Whole electrons as constraints: CP as its bond stretches, (7e, 7o)

The bond length is set to r = 1.56, 3.1, 3.9 and 5 Å. At each point H is the Coulomb Hamiltonian of 7 electrons in the 7 active orbitals of a ²B₁ CASSCF/cc-pVDZ solution, with 7 inner orbitals (5 a₁, 1 b₁, 1 b₂) kept full. The orbitals are instead those of ²A₁ at 1.56 Å. This finite model is defined by its integrals in double precision, and its lower bounds say nothing about the continuum.

The active orbitals are rotated to diagonalize their Löwdin population on one side of the bond, A (C), assigned to A if that exceeds ½, and made natural within each side. At 5 Å, A has orbitals 1, 2, 3 and 4 of these (C2v labels):
1 (a₁): C 2sσ
2 (b₂): C 2pπ
3 (a₁): C 2pσ
4 (b₁): C 2pπ
5 (a₁): P 3pσ
6 (b₂): P 3pπ
7 (b₁): P 3pπ

E(r) is H's lowest doublet eigenvalue, in millihartree (mEh) from −378.571 hartree, and the stretching energy is E(5 Å) − E(1.56 Å). Do the density-matrix lower bounds share out fractions of an electron, and what does it buy to forbid that?

Energy bounds are rounded outwards (lower ones down, upper ones up). The gaps and percentages that follow come from the printed numbers, and are rounded up where marked ≤.

⟨H⟩ is linear in the one- and two-electron density matrices (the moments), so its minimum under conditions that every state obeys is a lower bound, here certified in interval arithmetic. The minimizing moments are called the optimum. With annihilators a, occupations n = a†a and their total N, ⟨B†B⟩ ≥ 0 for any linear combination B of monomials aa (D), a†a† (Q) or a†a (G). For aaa (T1) or a†aa (T2), the three-electron terms cancel in ⟨B†B + BB†⟩ ≥ 0. With S_z = S = 1/2, the sum rules are ⟨X(N↑ − 4)⟩ = ⟨X(N↓ − 3)⟩ = ⟨XS₊⟩ = 0 for X = 1 or a†a.

A count K, meaning a sum of occupations with integer coefficients, has integer eigenvalues, so ⟨(K − j)(K − j − 1)⟩ ≥ 0 for every whole j. This cut is linear in the moments. It says that if ⟨K⟩ has the fractional part f, then K's variance is at least f(1 − f), where G only asks for 0.

Full CI gives a numerically exact trial state Ψ, and a stretching energy of 160.582 mEh. Each lower bound below is followed by its gap to the trial energy, as a share of that. N_A counts the active electrons on A, and is listed by its mean and variance (rounded and uncertified).
r | E ≤ | N_A in Ψ | E ≥ by DQG | its N_A | E ≥ by DQG+T1+T2 | its N_A
1.56 Å | 0.243 | 3.854, 0.732 | −14.59 (9.2%) | 3.854, 0.670 | −0.844 (0.68%) | 3.854, 0.722
3.1 Å | 156.879 | 3.994, 0.062 | 141.75 (9.4%) | 3.980, 0.068 | 156.325 (0.34%) | 3.991, 0.063
3.9 Å | 160.324 | 3.999, 0.007 | 149.59 (6.7%) | 3.995, 0.010 | 160.271 (0.033%) | 3.999, 0.007
5 Å | 160.825 | 4.000, 0.000 | 150.89 (6.2%) | 4.000, 0.001 | 160.823 (≤ 0.0013%) | 4.000, 0.000
At 5 Å neither optimum clearly breaks the cut for N_A, but other counts can still be too sharp.

At 5 Å, Ψ has the leading weights |2110111⟩ 0.977, |0112111⟩ 0.023 (digits are occupations), and the mean occupations 1.95, 1.00, 1.00, 0.05, 1.00, 1.00, 1.00. The DQG optimum has 1.89, 0.98, 0.98, 0.15, 1.00, 1.00, 1.00. A search over coefficients 0 and ±1 now adds, at first one at a time, cuts that are violated by over 0.001 (n with no arrow counts both spins). Each line describes the optimum under the cuts above it, only the first few are shown, and a sum marked ≈ was taken before rounding. From DQG, each line's cut is the best of up to six tried.

From DQG, where E ≥ 150.89:
K = n₁↑ + n₃↓ + n₆↓ + n₇↓ − n₁↓ − n₂↑ has the mean 0.743 and the variance 0.134, below 0.743×0.257 = 0.191 (in Ψ, 0.777 and 0.173). Imposing ⟨K(K − 1)⟩ ≥ 0 gains next to nothing.
K = n₁↑ + n₃↓ + n₅↓ + n₇↓ − n₁↓ − n₂↑ has the mean 0.745 and the variance 0.144, below 0.745×0.255 = 0.190 (in Ψ, 0.778 and 0.173). Imposing ⟨K(K − 1)⟩ ≥ 0 gains next to nothing.
K = n₁↑ + n₃↓ + n₅↓ + n₆↓ − n₁↓ − n₂↑ has the mean 0.744 and the variance 0.116, below 0.744×0.256 = 0.190 (in Ψ, 0.778 and 0.173). Imposing ⟨K(K − 1)⟩ ≥ 0 gains next to nothing.
K = n₁↑ + n₂↓ − n₁↓ has the mean 0.622 and the variance 0.201, below 0.622×0.378 = 0.235 (in Ψ, 0.667 and 0.222). Imposing ⟨K(K − 1)⟩ ≥ 0 gives E ≥ 151.03, with 1.4% of the gap closed so far.
K = n₁↑ + n₃↓ − n₁↓ has the mean 0.628 and the variance 0.190, below 0.628×0.372 = 0.234 (in Ψ, 0.667 and 0.222). Imposing ⟨K(K − 1)⟩ ≥ 0 gives E ≥ 151.14, with 2.5% of the gap closed so far.

At 3.1 Å, the orbitals are 1 [C 2sσ, a₁], 2 [C 2pπ, b₂], 3 [C 2pσ, a₁], 4 [C 2pπ, b₁], 5 [P 3pσ, a₁], 6 [P 3pπ, b₂] and 7 [P 3pπ, b₁], with the first 4 on A. Ψ has the leading weights |2110111⟩ 0.914, |2100211⟩ 0.028, |2120011⟩ 0.025, |0112111⟩ 0.021, and the mean occupations 1.95, 1.00, 1.00, 0.05, 1.01, 1.00, 1.00. The DQG optimum has 1.87, 0.95, 0.93, 0.23, 1.02, 1.00, 1.00.

From DQG, where E ≥ 141.75:
K = n₁↓ + n₃ + n₅ has the mean 0.934 + 0.928 + 1.021 ≈ 2.883 and, from its terms' variances and covariances, the variance 0.062 + 0.121 + 0.081 + 2(−0.010 − 0.010 − 0.084) ≈ 0.055, below 0.883×0.117 = 0.103 (in Ψ, 2.977 and 0.025). Imposing ⟨(K − 2)(K − 3)⟩ ≥ 0 gives E ≥ 141.96, with 1.4% of the gap closed.
K = n₁↑ + n₂↓ − n₁↓ has the mean 0.576 and the variance 0.213, below 0.576×0.424 = 0.244 (in Ψ, 0.667 and 0.227). Imposing ⟨K(K − 1)⟩ ≥ 0 gives E ≥ 142.04, with 1.9% of the gap closed so far.
K = n₁↓ + n₇ − n₁↑ − n₃↓ has the mean 0.395 and the variance 0.204, below 0.395×0.605 = 0.239 (in Ψ, 0.348 and 0.234). Imposing ⟨K(K − 1)⟩ ≥ 0 gives E ≥ 142.11, with 2.4% of the gap closed so far.
K = n₁↑ + n₇ − n₁↓ − n₃↑ has the mean 0.659 and the variance 0.192, below 0.659×0.341 = 0.225 (in Ψ, 0.653 and 0.233). Imposing ⟨K(K − 1)⟩ ≥ 0 gives E ≥ 142.17, with 2.8% of the gap closed so far.

The lower bounds after up to 113 such cuts each (at most 12 a round), with the share of each gap that the cut for N_A alone closes, and that all of them close (– if the search found none violated by over 0.001 at the start, or there was no gap):
r | DQG and cuts | N_A alone | all cuts | DQG+T1+T2 and cuts | N_A alone | all cuts
1.56 Å | −14.46 (9.2%) | – | 0.9% | −0.844 (0.68%) | – | –
3.1 Å | 142.37 (9.0%) | – | 4.1% | 156.325 (0.34%) | – | –
3.9 Å | 150.10 (6.4%) | – | 4.8% | 160.271 (0.033%) | – | –
5 Å | 151.38 (5.9%) | – | 4.9% | 160.823 (≤ 0.0013%) | – | –

At 5 Å, DQG with cuts (30 s, the whole search included) is still looser than DQG+T1+T2 without (5.5 s). In this orbital space the stretching energy is at least 150.89 − 0.243 = 150.647 mEh by DQG, and at least 160.823 − 0.243 = 160.58 by DQG+T1+T2.